Ground-space overlaps and the gap of a 4-state chain with a matrix-product ground state

On an infinite chain with the states |0⟩, |1⟩, |2⟩, |3⟩, Ω has amplitudes ⋯A(s₁)A(s₂)⋯, where
A(0) = [[0,1], [0,1]]
A(1) = [[1,0], [0,2]]
A(2) = [[0,0], [2,0]]
A(3) = [[0,1], [2,2]]
In H = Σhᵢ, each h projects 2 adjacent sites on the kernel of their density matrix in Ω. Bound the bulk gap Δ.

All bounds are rounded outwards (lower ones down, upper ones up). Percentages come from the printed bounds.

The entries of A(s₁)A(s₂) give the 2-site states that occur in Ω:
(1,1): 2|02⟩ + 2|03⟩ + |11⟩ + 2|32⟩ + 2|33⟩
(1,2): |00⟩ + 2|01⟩ + 2|03⟩ + |10⟩ + |13⟩ + |30⟩ + 2|31⟩ + 2|33⟩
(2,1): 2|02⟩ + 2|03⟩ + 4|12⟩ + 4|13⟩ + 2|21⟩ + 2|31⟩ + 4|32⟩ + 4|33⟩
(2,2): |00⟩ + 2|01⟩ + 2|03⟩ + 2|10⟩ + 4|11⟩ + 4|13⟩ + 2|20⟩ + 2|23⟩ + 4|30⟩ + 4|31⟩ + 6|33⟩
They span 4 of 16 dimensions. Products of length 1 span all 2×2 matrices and 2 sites have exactly 4 zero-energy states. So on any longer stretch those differ only by their end indices, and Ω is the infinite chain's only one.

Lower bounds. Let εₘ be the least nonzero level of m consecutive terms with open ends. Terms more than 1 apart commute, so their products are ≥ 0, and ‖h‖ ≤ 1. Squaring the block and adding its translates, as Knabe did, then gives Δ ≥ (mεₘ − 1)/(m − 1). Gosset and Mozgunov's weights j(m + 1 − j) on the terms give (25/21)(ε₄ − 1/5) at m = 4. A semidefinite program also finds a γ for which H² − γH splits into positive m-term pieces and positive distant products, so Δ ≥ γ.
m | largest matrix | εₘ ≥ | Knabe | Gosset–Mozgunov | unknowns in the program | γ | seconds
2 | 63 | 0.3459 | none | none | 67 | 0.0372 | 0.05
3 | 255 | 0.2654 | none | none | 1771 | 0.315 | 4
4 | 1023 | 0.2842 | 0.0456 | 0.100 | – | not run | 0.8

The transfer map E(X) = ΣA(s)XA(s)ᵀ is [[1,0,0,2], [0,2,2,3], [0,2,2,3], [8,4,4,9]] on X₁₁,X₁₂,X₂₁,X₂₂. From x(x − 13)(x² − x − 4) = 0 its top eigenvalue is λ = 13, with left eigenvector L = [[6,4], [4,9]] and right R = [[1,2], [2,6]]. The next in modulus is 2.562, so the correlation length is 0.616.

Inner products of n-site ground states are entries of Eⁿ:
E²: [[17,8,8,20], [24,20,20,39], [24,20,20,39], [80,52,52,121]]
E³: [[177,112,112,262], [336,236,236,519], [336,236,236,519], [1048,692,692,1561]]
E⁴: [[2273,1496,1496,3384], [4488,3020,3020,6759], [4488,3020,3020,6759], [13536,9012,9012,20297]]
They fix δ = ‖G_XY G_YZ − G_XYZ‖, where G projects on the zero-energy states of adjacent stretches X, Y, Z. Following Fannes, Nachtergaele and Werner, cover the chain by blocks XY of m terms, s = |X| = |Z| sites apart. Each is at least εₘ(1 − G), and those projectors add up to an operator with gap at least 1 − 2δ. Averaging over the s placements gives Δ ≥ (s/m)εₘ(1 − 2δ):
2+1+2 sites: δ ≤ 0.504, no bound
2+2+2 sites: δ ≤ 0.135, Δ ≥ (2/3)·0.2654·0.73 ≥ 0.129
3+2+3 sites: δ ≤ 0.0838, Δ ≥ (3/4)·0.2842·0.8324 ≥ 0.177
Nachtergaele's martingale method instead sorts an excitation by the leftmost site Z at which it leaves the ground space. If YZ has n sites and m terms, X is infinite and δ√n < 1, then Δ ≥ εₘ(1 − δ√n)²/m:
∞+2+1 sites: δ ≤ 0.128, δ√3 ≤ 0.222, Δ ≥ 0.3459·0.778²/2 ≥ 0.104
∞+3+1 sites: δ ≤ 0.0302, δ√4 ≤ 0.061, Δ ≥ 0.2654·0.939²/3 ≥ 0.0780
∞+4+1 sites: δ ≤ 0.00603, δ√5 ≤ 0.014, Δ ≥ 0.2842·0.986²/4 ≥ 0.0690

One site has density matrix [[69,88,26,134], [88,127,40,186], [26,40,18,62], [134,186,62,280]]/494. A single mode Σₓe^(ikx)(Oₓ − ⟨O⟩)Ω is orthogonal to Ω, so Δ is at most its energy f/S, where f and S are the Fourier sums over all x of ⟨O₀†HOₓ⟩ and of the connected Cₓ = ⟨O₀†Oₓ⟩. Cₓ and S come from unrounded values. The 9 best distinct bounds from the |s⟩⟨t|, with k the best multiple of π/2 or π/3 for each O:
O | ⟨O⟩ | C₀, C₁, C₂ | f | k | S | Δ ≤
|0⟩⟨0| | 69/494 | 0.120, −0.00877, 0.00115 | 0.1401 + 0.0006126 cos k | π | 0.1403 | 0.995
|0⟩⟨1| | 44/247 | 0.225, 0.00190, 0.000129 | 0.267 − 0.00282 cos k | 0 | 0.229 | 1.16
|0⟩⟨2| | 1/19 | 158/4693, 25/4693, 21/61009 | 0.0458 + 0.00635 cos k | 0 | 0.0452 | 1.16
|0⟩⟨3| | 67/247 | 0.493, 0.00366, 0.00112 | 0.585 + 0.0178 cos k | π | 0.488 | 1.17
|2⟩⟨0| | 1/19 | 0.137, 25/4693, 21/61009 | 0.184 + 0.00909 cos k | 0 | 0.148 | 1.31
|2⟩⟨1| | 20/247 | 0.251, −58/61009, 0.000247 | 0.312 + 0.000345 cos k | π | 0.253 | 1.24
|2⟩⟨2| | 9/247 | 0.0351, −81/61009, 0.000397 | 0.0420 + 0.00162 cos k | π | 0.0386 | 1.05
|2⟩⟨3| | 31/247 | 0.551, −0.00205, 0.00102 | 0.691 + 0.0163 cos k | π | 0.557 | 1.22
|3⟩⟨2| | 31/247 | 0.0207, −0.00205, 0.00102 | 0.0328 − 0.000977 cos k | π | 0.0271 | 1.25
Optimizing a plane wave of one tensor that replaces the A's on 1, 2, 3, 4 sites (12, 48, 192, 768 parameters, 3 s) gives Δ ≤ 0.434, 0.430, 0.430, 0.430 at k = π.

So 0.315 ≤ Δ ≤ 0.430, a width of 27% of the upper bound. Overlapping blocks reach 41% of the upper bound, and the martingale method 24%.